# A lower bound for every wave function made of electron pairs in fixed orbitals: 6 electrons in 7 orbitals of NiCl₂

NiCl₂, bent to 120°. It lies in the yz plane. We keep 6 electrons in 7 localized RHF/def2-SVP orbitals, and freeze the other 56. Filled in the mean field: 1 = s(Cl2), 2 = p(Cl2), 3 = px(Cl2). Empty: 4 = dyz(Ni), 5 = outer dxz(Cl2), 6 = outer π(Ni–Cl2), 7 = outer hybrid(Cl2). Outer orbitals lie beyond the valence shells. Only h_pp and the Coulomb and exchange integrals are kept, as no others matter below.

H = Σ h_pq E_pq + ½ Σ (pq|rs) (E_pq E_rs − δ_qr E_ps), where E_pq = a†_p↑ a_q↑ + a†_p↓ a_q↓. It is defined by these rounded integrals, in units of 10 millihartree, with h_pq = h_qp and (pq|rs) = (qp|rs) = (rs|pq). Any others are zero.
h11 = −330, h22 = −273, h33 = −275, h44 = −136, h55 = −190, h66 = −182, h77 = −185
(11|11) = 63, (11|22) = 50, (11|33) = 50, (11|44) = 23, (11|55) = 54, (11|66) = 52, (11|77) = 53, (22|22) = 51, (22|33) = 46, (22|44) = 26, (22|55) = 51, (22|66) = 48, (22|77) = 46, (33|33) = 52, (33|44) = 25, (33|55) = 52, (33|66) = 44, (33|77) = 50, (44|44) = 88, (44|55) = 26, (44|66) = 28, (44|77) = 27, (55|55) = 59, (55|66) = 50, (55|77) = 50, (66|66) = 51, (66|77) = 46, (77|77) = 54
(12|12) = 9, (13|13) = 9, (14|14) = 1, (15|15) = 5, (16|16) = 7, (17|17) = 6, (23|23) = 3, (24|24) = 1, (25|25) = 7, (26|26) = 9, (27|27) = 3, (35|35) = 9, (36|36) = 1, (37|37) = 9, (46|46) = 1, (56|56) = 3, (57|57) = 3, (67|67) = 3

Proved bounds are rounded outwards, the gaps between them come from the printed numbers, and a number after “at most” is rounded up. Means, estimates and other approximate numbers below are rounded one at a time, so a list of them can miss its exact total in the last digit, and one that shows as zero may just be small.

Let E be the lowest energy of 6 electrons among states in which each of these orbitals is either empty or doubly occupied (seniority zero). They include perfect pairing, the antisymmetrized geminal power and pair coupled cluster in these orbitals, so a lower bound on E limits the expectation value of H in any of those wave functions.

## Pairs as hard-core bosons

Let b_p = a_p↓ a_p↑ and N_p = b_p†b_p, which is 0 or 1. The b of different orbitals commute, and b_p b_p† = 1 − N_p. On these states
H = Σ_p (2 h_pp + (pp|pp)) N_p + Σ_{p<q} (4 (pp|qq) − 2 K_pq) N_p N_q + Σ_{p<q} K_pq (b_p†b_q + b_q†b_p),
with K_pq = (pq|pq). Count departures from the mean-field state Φ by x_i = 1 − N_i for its filled orbitals and x_a = N_a for its empty ones. Then the first two sums are
D = −1048 + 233 x1 + 135 x2 + 138 x3 + 108 x4 + 265 x5 + 229 x6 + 244 x7 + 182 x1x2 + 182 x1x3 − 90 x1x4 − 206 x1x5 − 194 x1x6 − 200 x1x7 + 178 x2x3 − 102 x2x4 − 190 x2x5 − 174 x2x6 − 178 x2x7 − 100 x3x4 − 190 x3x5 − 174 x3x6 − 182 x3x7 + 104 x4x5 + 110 x4x6 + 108 x4x7 + 194 x5x6 + 194 x5x7 + 178 x6x7

## A trial state

Moving a pair from i to a raises D by some Δ. If that were the only excitation, it would have the amplitude −t, with t = K/(Δ/2 + √(Δ²/4 + K²)), and would lower the energy by K t. These are the main ones. Of the eleven excitations with a nonzero K, we keep only the ten with the largest t.

| i → a | K | Δ | t | K t |
| --- | --- | --- | --- | --- |
| 1 → 5 | 5 | 292 | 0.017 | 0.09 |
| 1 → 6 | 7 | 268 | 0.026 | 0.18 |
| 1 → 7 | 6 | 277 | 0.022 | 0.13 |
| 2 → 4 | 1 | 141 | 0.007 | 0.01 |
| 2 → 5 | 7 | 210 | 0.033 | 0.23 |
| 2 → 6 | 9 | 190 | 0.0473 | 0.43 |
| 2 → 7 | 3 | 201 | 0.0149 | 0.04 |
| 3 → 5 | 9 | 213 | 0.042 | 0.38 |
| 3 → 6 | 1 | 193 | 0.005 | 0.01 |
| 3 → 7 | 9 | 200 | 0.0449 | 0.40 |

Tuning the amplitudes numerically for the lowest energy gives
ψ = exp(−0.01 b5†b1 − 0.02 b6†b1 − 0.02 b7†b1 − 0.01 b4†b2 − 0.03 b5†b2 − 0.05 b6†b2 − 0.01 b7†b2 − 0.04 b5†b3 − 0.04 b7†b3) Φ.
Summing exactly over its 28 configurations gives ⟨x⟩ ≈ (0.001, 0.004, 0.003, 0.000, 0.003, 0.003, 0.002). D has the mean −1046.398 and the hops −3.362, both rounded up, so E ≤ −1049.76.

## A nearly linear bound on D

The squares will need a positive multiple of each x, so first get rid of most of D's products. They are large, but they are nearly those of the square of the total charge. With y_i = −x_i and y_a = x_a, the sum Σ y is zero, so we may subtract (Σ λ_p y_p)(Σ y). That takes λ_p + λ_q from the coefficient of each y_p y_q, and λ_p from that of x_p, as x² = x. If every y_p y_q had the same coefficient, taking each λ to be half of it would remove them all. In general we tune the λ numerically for the best final bound, together with the bounds on the products that remain. That tuning allows the square of any combination of the b, or of the b†, and not only the simpler squares in the next section. Tuning the λ, with general squares and nothing rounded, reaches a lower bound of about −1049.82 (computed, not proved). With
λ = (103, 87, 87, 13, 103, 87, 91),
D = −1048 + 130 x1 + 48 x2 + 51 x3 + 95 x4 + 162 x5 + 142 x6 + 153 x7 − 8 x1x2 − 8 x1x3 + 26 x1x4 − 4 x1x6 − 6 x1x7 + 4 x2x3 − 2 x2x4 − 4 x3x7 − 12 x4x5 + 10 x4x6 + 4 x4x7 + 4 x5x6
Keep each positive product k_ia x_i x_a whose filled and empty orbitals are joined by a hop, and drop the other positive products. Bound each negative one by its own x, using x_p (1 − x_q) ≥ 0:
−8 x1x2 ≥ −8 x1, −8 x1x3 ≥ −8 x1, −4 x1x6 ≥ −4 x1, −6 x1x7 ≥ −6 x1, −2 x2x4 ≥ −2 x4, −4 x3x7 ≥ −4 x7, −12 x4x5 ≥ −12 x4
That leaves
D ≥ −1048 + 104 x1 + 48 x2 + 51 x3 + 81 x4 + 162 x5 + 142 x6 + 149 x7 + 26 x1x4

## Squares that vanish to first order

To first order in its amplitudes, a state like ψ is annihilated by B_i = b_i† + Σ_a t_ia b_a† and by B_a = b_a + Σ_i t_ia b_i. Subtract Σ z_p B_p†B_p from H. Subtract the square of b_i†b_a + t_ia too, with the weight k_ia, which uses up a kept product and costs k_ia t_ia². That removes the hop between i and a exactly if t_ia = K_ia/(z_i + z_a + k_ia). The squares of the B also contain z_p x_p + r_p (1 − x_p), where r_p = Σ_q z_q t_pq², which we round up, and the r are what lowers the bound. A hop c between two filled or two empty orbitals becomes a square when |c| (x_p + x_q) is added, so that is taken from the x too. The z should be as large as all this allows. Subtracting μ Σ y trades the filled orbitals' coefficients against the empty ones'. The numerically tuned value μ = 21 leaves room for
z = (107.8, 58.1, 61.2, 58.9, 135.6, 114.6, 122.5)
B1 = b1† + (1/192.7) b4† + (5/243.4) b5† + (7/222.4) b6† + (6/230.3) b7†
B2 = b2† + (1/117) b4† + (7/193.7) b5† + (9/172.7) b6† + (3/180.6) b7†
B3 = b3† + (9/196.8) b5† + (1/175.8) b6† + (9/183.7) b7†
B4 = b4 + (1/192.7) b1 + (1/117) b2
B5 = b5 + (5/243.4) b1 + (7/193.7) b2 + (9/196.8) b3
B6 = b6 + (7/222.4) b1 + (9/172.7) b2 + (1/175.8) b3
B7 = b7 + (6/230.3) b1 + (3/180.6) b2 + (9/183.7) b3

The squares' cross terms also change the hops between two filled or two empty orbitals, to c = K_pq − Σ_s z_s t_ps t_qs. The table below adds up their unrounded sizes for each orbital, and rounds up. The c are about
8.66 for 1–2, 8.70 for 1–3, 2.64 for 2–3, −0.03 for 4–5, 0.96 for 4–6, −0.02 for 4–7, 2.80 for 5–6, 2.77 for 5–7, 2.84 for 6–7

| orbital | coefficient of x, with μ | z | r | sizes of its leftover hops | what is left |
| --- | --- | --- | --- | --- | --- |
| 1 | 125 | 107.8 | 0.256 | 17.36 | 0.096 |
| 2 | 69 | 58.1 | 0.527 | 11.3 | 0.127 |
| 3 | 72 | 61.2 | 0.582 | 11.34 | 0.042 |
| 4 | 60 | 58.9 | 0.008 | 1.01 | 0.098 |
| 5 | 141 | 135.6 | 0.25 | 5.61 | 0.04 |
| 6 | 121 | 114.6 | 0.267 | 6.61 | 0.057 |
| 7 | 128 | 122.5 | 0.237 | 5.64 | 0.097 |

No leftover is negative. The terms k t² add up to at most 0.001. Hence E ≥ −1048 − 0.256 − 0.527 − 0.582 − 0.008 − 0.25 − 0.267 − 0.237 − 0.001 = −1050.128.

The lower bound is at most 0.37 below the upper bound. Evaluating each nonnegative part in ψ shows where that slack lies.

| part | slack |
| --- | --- |
| the squares for the filled orbitals | 0.05 |
| the squares for the empty orbitals | 0.07 |
| the squares for the leftover hops | 0.22 |
| the squares of the b_i†b_a + t | 0.00 |
| the products that were dropped or bounded | 0.02 |
| the leftover terms in x, and rounding | 0.01 |

## Putting the other hops to work

A hop K between two filled or two empty orbitals was paid for by the plain square of b_p + b_q or its adjoint, which doesn't vanish on ψ. Use the square of B_p + B_q instead. It pays for part of the main hops as well, and should win back up to about K Σ_s (t_ps + t_qs)².

| hop | K | estimated gain |
| --- | --- | --- |
| 1–2 | 9 | 0.11 |
| 1–3 | 9 | 0.10 |
| 2–3 | 3 | 0.04 |
| 4–6 | 1 | 0.01 |
| 5–6 | 3 | 0.04 |
| 5–7 | 3 | 0.04 |
| 6–7 | 3 | 0.03 |

Do this for 1–2, 1–3, 2–3, 5–6, 5–7 and 6–7, and skip any hop whose estimate is under 5% of the largest. So subtract Σ Z_pq B_p†B_q, where the matrix Z has z on its diagonal and these K off it, and is positive definite. The amplitudes must now solve Σ_j Z_ij t_ja + Σ_b t_ib Z_ba + k_ia t_ia = K_ia, and r_p = Σ t_pq Z_qs t_sp. With μ = 16, take
z = (119.6, 63.8, 66.9, 63.9, 145.7, 124.9, 132.8)
B1 = b1† + 0.0045 b4† + 0.0159 b5† + 0.0264 b6† + 0.0213 b7†
B2 = b2† + 0.0075 b4† + 0.0313 b5† + 0.0457 b6† + 0.0124 b7†
B3 = b3† − 0.0005 b4† + 0.0406 b5† + 0.0019 b6† + 0.0433 b7†
B4 = b4 + 0.0045 b1 + 0.0075 b2 − 0.0005 b3
B5 = b5 + 0.0159 b1 + 0.0313 b2 + 0.0406 b3
B6 = b6 + 0.0264 b1 + 0.0457 b2 + 0.0019 b3
B7 = b7 + 0.0213 b1 + 0.0124 b2 + 0.0433 b3

The squares' cross terms also change the hops between two filled or two empty orbitals, to c = K_pq − Z_pq − Σ t_ps Z_su t_uq. The table below adds up their unrounded sizes for each orbital, and rounds up. The c are about
−0.27 for 1–2, −0.23 for 1–3, −0.28 for 2–3, −0.03 for 4–5, 0.96 for 4–6, −0.02 for 4–7, −0.18 for 5–6, −0.21 for 5–7, −0.14 for 6–7

| orbital | coefficient of x, with μ | z | r | sizes of its leftover hops | what is left |
| --- | --- | --- | --- | --- | --- |
| 1 | 120 | 119.6 | 0.194 | 0.51 | 0.084 |
| 2 | 64 | 63.8 | 0.442 | 0.56 | 0.082 |
| 3 | 67 | 66.9 | 0.502 | 0.52 | 0.082 |
| 4 | 65 | 63.9 | 0.007 | 1.01 | 0.097 |
| 5 | 146 | 145.7 | 0.232 | 0.42 | 0.112 |
| 6 | 126 | 124.9 | 0.24 | 1.28 | 0.06 |
| 7 | 133 | 132.8 | 0.215 | 0.37 | 0.045 |

No leftover is negative. Rounding the amplitudes leaves hops between filled and empty orbitals whose sizes add up to at most 0.062. The terms k t² add up to at most 0.001. Hence E ≥ −1048 − 0.194 − 0.442 − 0.502 − 0.007 − 0.232 − 0.24 − 0.215 − 0.062 − 0.001 = −1049.895.

The lower bound is at most 0.14 below the upper bound. Evaluating each nonnegative part in ψ shows where that slack lies.

| part | slack |
| --- | --- |
| the squares for the filled orbitals | 0.02 |
| the squares for the empty orbitals | 0.02 |
| the squares for the leftover hops | 0.01 |
| the squares of the b_i†b_a + t | 0.00 |
| the products that were dropped or bounded | 0.02 |
| the leftover terms in x, and rounding | 0.07 |

## Result

So, rounding outwards, −1049.90 ≤ E ≤ −1049.76 is proved for this Hamiltonian. The window is 0.14 wide (about 1.4 millihartree), against the 1.76 by which the upper bound lies below the mean-field determinant. Diagonalizing in floating point gives E ≈ −1049.79, which isn't part of the proof.